Zero-point energy of ⁷⁵As₂ from local energies

The ¹Σ⁺ state of ⁷⁵As₂, not rotating, is modelled in cm⁻¹ on the whole line by

H = −1.013 d²/dx² + V, V = 44920y² + 300y³ + 900y⁴, y = 1 − e⁻ˣ < 1.

Here x = 1.5(r − 2.133) for a bond length r in Å, and the reduced mass 37.461 u gives the kinetic coefficient K = 1.013. V was fitted to CCSD(T)/def2-TZVPP energies from 1.90 to 2.40 Å (rms error 2 cm⁻¹ about its unrounded minimum) and made to keep a single well outside that range; the rounded numbers define H.

Enclose the lowest eigenvalue E₀, and test the spectroscopic formulas for ⁷⁵As₂ against it. All claims are about this model, not about experiment.

Bounds, including any figure marked "at least", are rounded outwards (lower ones down, upper ones up). Slacks and percentages come from the printed numbers.

Expanding, V = 44920(x² − 0.9933x³ + 0.5934x⁴ + …). Perturbation theory then gives levels Y₀₀ + ωₑ(v + ½) − ωₑxₑ(v + ½)², with ωₑ = 2√(1.013·44920) = 426.6331445, ωₑxₑ = 0.9724926 and Dunham's constant Y₀₀ = 0.0067555.

A Morse curve D(y − η)² has levels (2v + 1)√(KD)(1 − η) − K(v + ½)². With D = 44900 and η = −1×10⁻⁵, V minus that curve is about −4.49×10⁻⁶ − 0.898y + 20y² + 300y³ + 900y⁴, which is at least −0.008 (lowest at y = 0.016). So

E₀ ≥ √(1.013·44900)·1.00001 − 1.013/4 − 0.008 ≥ 213.009.

For A = d/dx + W(y), H = K A†A + U with U = V − KW² + K(1 − y)dW/dy, so E₀ ≥ min U. A linear W repeats the Morse comparison. A term wy² in W would cancel the 300y³ at w ≈ 0.703, and keeps U bounded below for |w| < √(900/1.013) = 29.8. Take

W = −0.49666 + 210.587y + 0.704y²,
U ≈ 213.0748 + 0.001295y − 4.112y² − 0.3611y³ + 899.5y⁴.

U has minima 213.0700 at y = −0.048 and 213.0701 at y = 0.048, so E₀ ≥ 213.070. That removes 86% of the Morse bound's slack. It is still 0.010 under the best upper bound below, 213.0801790. In an uncertified grid solution the discarded K⟨A†A⟩ accounts for under 10⁻⁵ cm⁻¹, and the rest is the mean of U above the bound.

From above, take φ = exp(−210.1x − 210.6e⁻ˣ). Integrating by parts, 421.2⟨yⁿ⁺¹⟩ = (1 − n)⟨yⁿ⟩ + n⟨yⁿ⁻¹⟩, so ⟨y⟩ = 0.002374, ⟨y²⟩ = 0.002374169041, ⟨y³⟩ = 5.6367×10⁻⁶ and ⟨y⁴⟩ = 1.68833×10⁻⁵. The kinetic energy is 1.013·210.1/2, and

E₀ ≤ ⟨H⟩ ≈ 106.4156500 + 106.6476733 + 0.0016910 + 0.0151949, at most 213.080210.

The local energy Hφ/φ ≈ 213.085 − 8.941y² + 300y³ + 900y⁴ has variance σ² = 0.017491. Also V ≥ 44900y² − 1, which puts E₁ above 636.5. Temple's inequality, E₀ ≥ ⟨H⟩ − σ²/(E₁ − ⟨H⟩), then lowers ⟨H⟩ by 0.017491/(636.5 − 213.080210) ≈ 0.0000413, to E₀ ≥ 213.080167.

Now multiply φ by a polynomial F(y). Any positive ψ gives Barta's bound E₀ ≥ min Hψ/ψ, which is the factorization with W = −ψ′/ψ; a linear program chooses F for it. Temple's bound uses the F of lowest energy (Ritz's). Each slack is the distance below 213.0801790, relative to the anharmonic shift |E₀ − ωₑ/2| = 0.236.

degree ≤ | Barta | slack | Temple | slack | Ritz (upper) | time
0 | 211.31 | 750% | 213.080167 | 0.0051% | 213.080210 | 200 ms
2 | 213.017 | 27% | 213.080167 | 0.0051% | 213.0801847 | 400 ms
4 | 213.066 | 6.0% | 213.0801788 | 8.5×10⁻⁵% | 213.0801790 | 500 ms
6 | 213.07999 | 0.080% | 213.0801789 | 4.2×10⁻⁵% | 213.0801790 | 700 ms
8 | 213.0801759 | 0.0013% | 213.0801789 | 4.2×10⁻⁵% | 213.0801790 | 1.3 s

Barta's certificate for degree ≤ 6 is F = 1 − 0.0032902y + 0.002247y² − 0.22967y³ − 0.701y⁴ − 0.523y⁵ + 0.46y⁶. Its local energy dips to 213.079994 at y = −0.092, 213.079994 at y = −0.005 and 213.079993 at y = 0.076, while φ has an rms width of 0.049 in y. Sturm's theorem shows that neither F nor (H − 213.07999)(Fφ)/φ has a root with y ≤ 1.

Barta's bound passes Temple's for φ alone at degree 8. For ⁷⁵As₂ the best enclosure is 213.0801789 ≤ E₀ ≤ 213.0801790 cm⁻¹. Hence ωₑ/2 = 213.317 is too high by at least 0.23, ωₑ/2 − ωₑxₑ/4 = 213.07345 is too low by at least 0.0067 and ωₑ/2 − ωₑxₑ/4 + Y₀₀ = 213.0802046 is too high by at least 2.5×10⁻⁵.

Gaps and ratios use the printed bounds unless stated. Intermediate decimals and uncertified values are each rounded from full precision. The final lower bound is the table's at degree 6, and the worked certificates are lower rungs.